Diffusion coefficient of a two-lane exclusion process

Each site of an infinite chain is a rung, with no particle (0), one in the upper (U) or lower (L) lane, or both (2). Strings of adjacent sites change at these rates:
U0 ⇌ 0U: 1 both ways
UL ⇌ 02: 1/4 both ways
20 ⇌ LU: 1/4 both ways
2L ⇌ L2: 1/16 both ways
L0 ⇌ 0L: 1 both ways
LU ⇌ 02: 1/4 both ways
20 ⇌ UL: 1/4 both ways
2U ⇌ U2: 1/16 both ways
U ⇌ L: 2 forward, 2/3 back
In equilibrium the sites are independent, and 0, U, L, 2 have probabilities 3/8, 1/8, 3/8, 1/8. Particles are conserved, so there is no gap: if nothing else is conserved, hydrodynamics predicts that a wave of small wave number k relaxes at the rate Dk². Bound the Green–Kubo coefficient D.

Bounds are rounded outwards (lower ones down, upper ones up). Percentages come from the printed bounds, and the one after “at least” is rounded down.

The density is 3/4, and the particle number's variance per site is χ = 7/16. By the Varadhan–Spohn formula, Dχ is the infimum of ΣPc(d + δG)². The sum is over the forward moves, of probability P, rate c and particle displacement d, and δG is the change in any weighted count G of local patterns. G = 0 gives Dχ ≤ (3/64) + (3/64)(1/4) + (3/64)(1/4) + (3/64)(1/16) + (9/64) + (3/64)(1/4) + (3/64)(1/4) + (1/64)(1/16) = 61/256, so D ≤ 61/112.

Upper bounds. Let N count a pattern, with * for any site. Scaling one count optimally removes b²/A, where b = ΣPc·d·δG and A = ΣPc·δG². For G = N(2L) − N(L2), the flux Pc, in units of 1/65536, splits by (d, δG), apart from (0, 0), as (0, −1): 1792, (0, 1): 1792, (1, −2): 192, (1, −1): 2232, (1, 0): 11881, (1, 1): 1302, (1, 2): 9. The distinct gains from a pattern of up to 2 sites that contains no 0, alone or less its mirror image:
G | b | A | D ≤
N(U2) | 27/8192 | 0.04373 | 0.5441
N(L2) | 81/8192 | 0.06155 | 0.5411
N(2U) − N(U2) | −27/4096 | 0.08224 | 0.5435
N(2L) − N(L2) | −81/4096 | 0.1209 | 0.5373
Together, N(2L) − N(L2) and N(2U) − N(U2) have A = [[3961,−1942], [−1942,2695]]/32768 and b = (−81/4096, −27/4096). The weights −A⁻¹b = (0.314, 0.306) remove b·A⁻¹b, and give D ≤ 0.5259.

Lower bounds. Take other reversible rates a, of either sign, on the same moves, such that forward minus backward rates in a window equal h(window less its last site) − h(window less its first). Then ΣPa·δG = 0 for every G, and Cauchy–Schwarz gives Dχ ≥ (ΣPad)²/Σ(Pa²/c).
With each rule padded to 2 sites (an odd extra site goes on the right), take a = 2 for U0→0U, 1 for UL→02, 1 for 20→LU, 2 for L0→0L, 1 for LU→02, 1 for 20→UL, and otherwise 0. Then h = 2[U] + 2[L] + 2[2], where brackets test a pattern. So Dχ ≥ (9/16)²/(3/2), and D ≥ 27/56.

Optimizing over all patterns, or all such rates, within a window:
sites | independent choices of a | D ≥ | D ≤ | seconds
2 | 4 | 0.4826 | 0.5259 | <0.01
3 | 10 | 0.4826 | 0.5219 | 0.05
4 | 51 | 0.5153 | 0.5212 | 1
5 | 192 | 0.5169 | – | 3

So 0.5169 ≤ D ≤ 0.5212, a width of 0.83% of the upper bound. The uncorrelated estimate G = 0 is too high by at least 4.4%. With the same rates at other densities (a on 4 sites, G on 3):
density | bound from G = 0 | D ≥ | D ≤
19/140 | 0.9219 | 0.9195 | 0.9203
7/20 | 0.7923 | 0.7801 | 0.7837
5/4 | 0.2768 | 0.2552 | 0.2579
33/20 | 0.1335 | 0.1277 | 0.1281